Free energy of a spin-1/2 Heisenberg cluster of seven sites

Quantum spins a, b, c, d, e, f, g of size 1/2 have H = ΣJ S·S′ = 2 (a·b + a·f + a·g + b·c + b·g + c·e + e·f + f·g) + c·d + d·e. With ħ and Boltzmann's constant 1, bound F = −T ln Z at T = 1.

Bounds are rounded outwards (lower ones down, upper ones up), and the gaps between them come from the printed numbers.

There are 2⁷ = 128 states. With X = S(S + 1) = 3/4, the means mₙ of Hⁿ over them are m₁ = 0, m₂ = ΣJ²XX′/3 = (8×4×(3/4)² + 2×(3/4)²)/3 = 51/8 and, with three triangles, abg, afg and cde, m₃ = (2/3)ΣΠ(JX) − ΣJ³XX′/6 = (2/3)(2×27/8 + 27/32) − (297/8)/6 = −9/8. Exact integer traces give the next ones as 2913/32, −1395/32, 210153/128, −22449/16.

Adding angular momenta, 2 b·(a + c + g) ≥ −5/2, 2 (a·f + a·g + f·g) ≥ −3/2, d·(c + e) ≥ −1 and 2 e·(c + f) ≥ −2, so H ≥ −7. Parallel spins give the ceiling 9/2.

Z/128 is the mean over the spectrum of φ(x) = exp(−x), whose derivatives alternate in sign. A Gauss, Radau or Lobatto rule replaces the spectrum by a few weighted nodes with the same first K moments. It fixes none, one or both of those two ends as nodes, and the others are the roots of an orthogonal polynomial. By Hermite's remainder it overestimates Z if it has a node at −7, and otherwise underestimates it.
K = 2: Radau gives (51/443) φ(−7) + (392/443) φ(51/56) ≈ 126.2 + 0.4, so F ≥ −9.694.
   Radau gives (54/71) φ(−17/12) + (17/71) φ(9/2) ≈ 3.136 + 0.003, so F ≤ −5.995.
K = 3: Lobatto gives 0.05049 φ(−7) + 0.7701 φ(−79/134) + 0.1794 φ(9/2) ≈ 55.37 + 1.39 + 0.002, so F ≥ −8.891.
   Gauss, from the roots of 136x² + 24x − 867, gives 0.48254 φ(−2.6147) + 0.5175 φ(2.438) ≈ 6.593 + 0.045, so F ≤ −6.744.
K = 4: Radau, from the roots of 22516x² − 26008x − 116235, gives 0.023355 φ(−7) + 0.57376 φ(−1.7668) + 0.4029 φ(2.922) ≈ 25.612 + 3.358 + 0.022, so F ≥ −8.220.
   Radau, from the roots of 1330x² + 3447x − 3928, gives 0.29897 φ(−3.4482) + 0.58288 φ(0.8565) + 0.11815 φ(9/2) ≈ 9.401 + 0.248 + 0.001, so F ≤ −7.118.
K = 5: Lobatto, from the roots of 49484x² + 72916x − 178767, gives 0.01032 φ(−7) + 0.3792 φ(−2.775) + 0.5073 φ(1.302) + 0.1032 φ(9/2) ≈ 11.32 + 6.08 + 0.14 + 0.001, so F ≥ −7.717.
   Gauss, from the roots of x³ + 0.40559x² − 14.208x − 1.4607, gives 0.20777 φ(−3.9280) + 0.5515 φ(−0.1026) + 0.2407 φ(3.625) ≈ 10.556 + 0.611 + 0.006, so F ≤ −7.265.
K = 6: Radau, from the roots of x³ − 0.812034x² − 12.8014x + 4.82514, gives 0.0051207 φ(−7) + 0.27246 φ(−3.3875) + 0.52273 φ(0.37216) + 0.19969 φ(3.8274) ≈ 5.62 + 8.06 + 0.36 + 0.004, so F ≥ −7.495.
   Radau, from the roots of x³ + 3.26793x² − 6.78943x − 9.91423, gives 0.142710 φ(−4.30955) + 0.4382 φ(−1.083) + 0.3353 φ(2.124) + 0.08383 φ(9/2) ≈ 10.619 + 1.294 + 0.040 + 0.001, so F ≤ −7.333.

Twenty traces took <0.01 s. Gaps are relative to −T ln 128 − F, which is 2.51 at the last row's midpoint, and K = 11 is skipped.
K | F ≥ | F ≤ | gap
6 | −7.495 | −7.333 | 6.5%
7 | −7.394 | −7.351 | 1.7%
8 | −7.373 | −7.360 | 0.52%
9 | −7.3642 | −7.3617 | 0.10%
10 | −7.36263 | −7.36211 | 0.021%
12 | −7.362215 | −7.362198 | 0.00068%
13 | −7.3622022 | −7.3622005 | 6.8×10⁻⁵%
For the lower bound at K = 6, the bond-by-bond floor −27/2 gives −8.924, and the floor −5.17 from a certified diagonalization gives −7.392.

The susceptibility has χT = tr M²e^(−H/T)/Z, with M = ΣSᶻ. The same rules bound that trace, on the spectrum weighted by M², and it is divided by the opposite bound on Z. The mean of M² over all states is ΣX/3 = 7/4, that of M²H is (2/9)ΣJXX′ = 9/4, and higher powers of H give 419/32, 561/16, 25849/128, 20407/32. With K = 12:
T | F ≥ | F ≤ | χT ≥ | χT ≤
4 | −20.197 | −20.196 | 1.259 | 1.260
2 | −11.198 | −11.197 | 0.926 | 0.927
1 | −7.363 | −7.362 | 0.587 | 0.588
1/2 | −5.952 | −5.946 | 0.34 | 0.36
1/4 | −5.73 | −5.44 | 0.08 | 2.06